The ground-state spin of Fe₈ as a sulfide-bridged trigonal prism with both ends capped

Sites 1, 8 are Fe³⁺ (s = 5/2); sites 2…7 are Fe²⁺ (s = 2). H = Σ J Sᵢ·Sⱼ over 15 bonds (model values, cm⁻¹):
J = 100 on 1–2, 1–3, 1–4, 2–5, 3–6, 4–7, 5–8, 6–8, 7–8
J = 50 on 2–3, 2–4, 3–4, 5–6, 5–7, 6–7
Without diagonalizing, which total spin from 0 to 17 has the least energy E(S)? M is the total Sᶻ.

Bounds, including those in the coupled state's steps, are rounded outwards (lower ones down, upper ones up). Differences and the percentage come from the printed bounds.

Lieb–Mattis fails on the loop 1–2–3–1, with its 3 antiferromagnetic bonds. A best collinear state turns 2, 3, 4, 8 down and frustrates 2–3, 2–4, 3–4, 5–6, 5–7, 6–7, for an energy −5400 + 2×1200 = −3000 and |M| = 0.

S(A) sums the spins on the sites A, and a ⊗ b → c gives the sizes of two spins and of their sum. In a coupled state Sᵢ acts as gᵢS(A) (projection theorem), with g = 1 at first. Joining A to B adds the energy K times the product S(A)·S(B), where K = Σ J gᵢgⱼ over the bonds between them:
  Align S(1,5) to 9/2: g = 4/9 for s = 2 and 5/9 for s = 5/2.
  Align S(4,8) to 9/2: g = 4/9 for s = 2 and 5/9 for s = 5/2.
  S(1,5) with S₂, 9/2 ⊗ 2 → 5/2: product (8.75 − 24.75 − 6)/2 = −11, K = 100×(5/9) + 100×(4/9) = 100, energy −1100; g scales by (24.75 − 11)/8.75 = 11/7 and −4/7.
  S(1,2,5) with S₆, 5/2 ⊗ 2 → 9/2: product (24.75 − 8.75 − 6)/2 = 5, K = 50×(44/63) = 2200/63, energy 11000/63; g scales by (8.75 + 5)/24.75 = 5/9 and 4/9.
  S(4,8) with S₇, 9/2 ⊗ 2 → 5/2: product (8.75 − 24.75 − 6)/2 = −11, K = 100×(4/9) + 100×(5/9) = 100, energy −1100; g scales by (24.75 − 11)/8.75 = 11/7 and −4/7.
  S₃ with S(4,7,8), 2 ⊗ 5/2 → 9/2: product (24.75 − 6 − 8.75)/2 = 5, K = 50×(44/63) = 2200/63, energy 11000/63; g scales by (6 + 5)/24.75 = 4/9 and 5/9.
  S(1,2,5,6) with S(3,4,7,8), 9/2 ⊗ 9/2 → 0: product (0 − 24.75 − 24.75)/2 = −24.75, K = 2×100×(4/9)×(275/567) + 2×100×(220/567)×(275/567) + 2×50×(−20/63)×(4/9) + 2×50×(−20/63)×(220/567) + 100×(4/9)×(4/9) > 74.0753, energy < −1833.36.
So min E ≤ −2×1100 + 2×11000/63 − 1833.36 < −3684.1, with S = 0. A matrix-product state certifies E(0) ≤ −3912.7. Any sector with a lower bound above that is out.

Split H − 375M into solvable pieces, whose minima add up to a lower bound. M′ is a piece's own M:
  100 S₂·S₅ − 125M′ is least at 2 ⊗ 2 → 1: 100×(−5) − 125×1 = −625; likewise S₃·S₆ and S₄·S₇
  25 S(1,2,3)² − 125M′ is least at spin 3/2: 25×3.75 − 125×(3/2) = −93.75; likewise S(1,2,4)², S(1,3,4)², S(5,6,8)², S(5,7,8)² and S(6,7,8)²
Bonds in several pieces get their full J: 2×50 = 100 on 1–2 (and bonds equivalent by symmetry). The pieces' fields total 3×125 = 375 on every site. Subtract the squares' s(s+1) terms, 3112.5. The sum is −3×625 − 6×93.75 − 3112.5 = −5550, so at M = S, E(S) ≥ −5550 + 375S. That reaches −3912.7 at S ≈ 4.37, and excludes S ≥ 5.

A moment bound minimizes ⟨H⟩ requiring only ⟨O†O⟩ ≥ 0 for spin polynomials O of a given degree (at degree 3, scalars and vectors on connected sites), and that S² acts as S(S+1) in the moments used. Optimality adds two facts about a sector's lowest state: ⟨[H, Sᵢ·Sⱼ×Sₖ]⟩ = 0, and ⟨[O, [H, O]]⟩ ≥ 0 for O = Σ c Sᵢ·Sⱼ. Certified bounds on E(S) (costs are for S = 0), with a dash where one wasn't run:
S | multiplets | degree 1 (6 moments, <0.1 s) ≥ | degree 2 (59, <0.1 s) ≥ | + optimality (59, 0.2 s) ≥ | + degree 3 (305, 1 s) ≥ | trial ≤
0 | 1325 | −4450.1 | −3955.6 | −3945.0 | −3915.1 | −3912.7
1 | 3785 | −4392.9 | −3895.7 | −3884.1 | −3854.6 | −3848.1
2 | 5720 | −4278.6 | −3774.9 | – | – | –
3 | 6910 | −4107.2 | −3593.0 | – | – | –
4 | 7285 | −3878.6 | −3349.6 | – | – | –
The spins not listed are already excluded.

Degree 1 removes S = 4; degree 2 removes S = 1, 2 and 3. E(0) is enclosed to 2.4 cm⁻¹ (0.061% of 3912.7). So the ground state has S = 0, as the collinear state suggests. The lowest level of another spin lies between −3854.6 + 3912.7 = 58.1 and −3848.1 + 3915.1 = 67 cm⁻¹ higher.

Uncertified, symmetrized ⟨Sᵢ·Sⱼ⟩ at S = 0 in the last relaxation (trial state in brackets), for one bond of each symmetry class: −4.85 (−4.86) on 1–2, 1.96 (1.99) on 2–3, −5.30 (−5.31) on 2–5.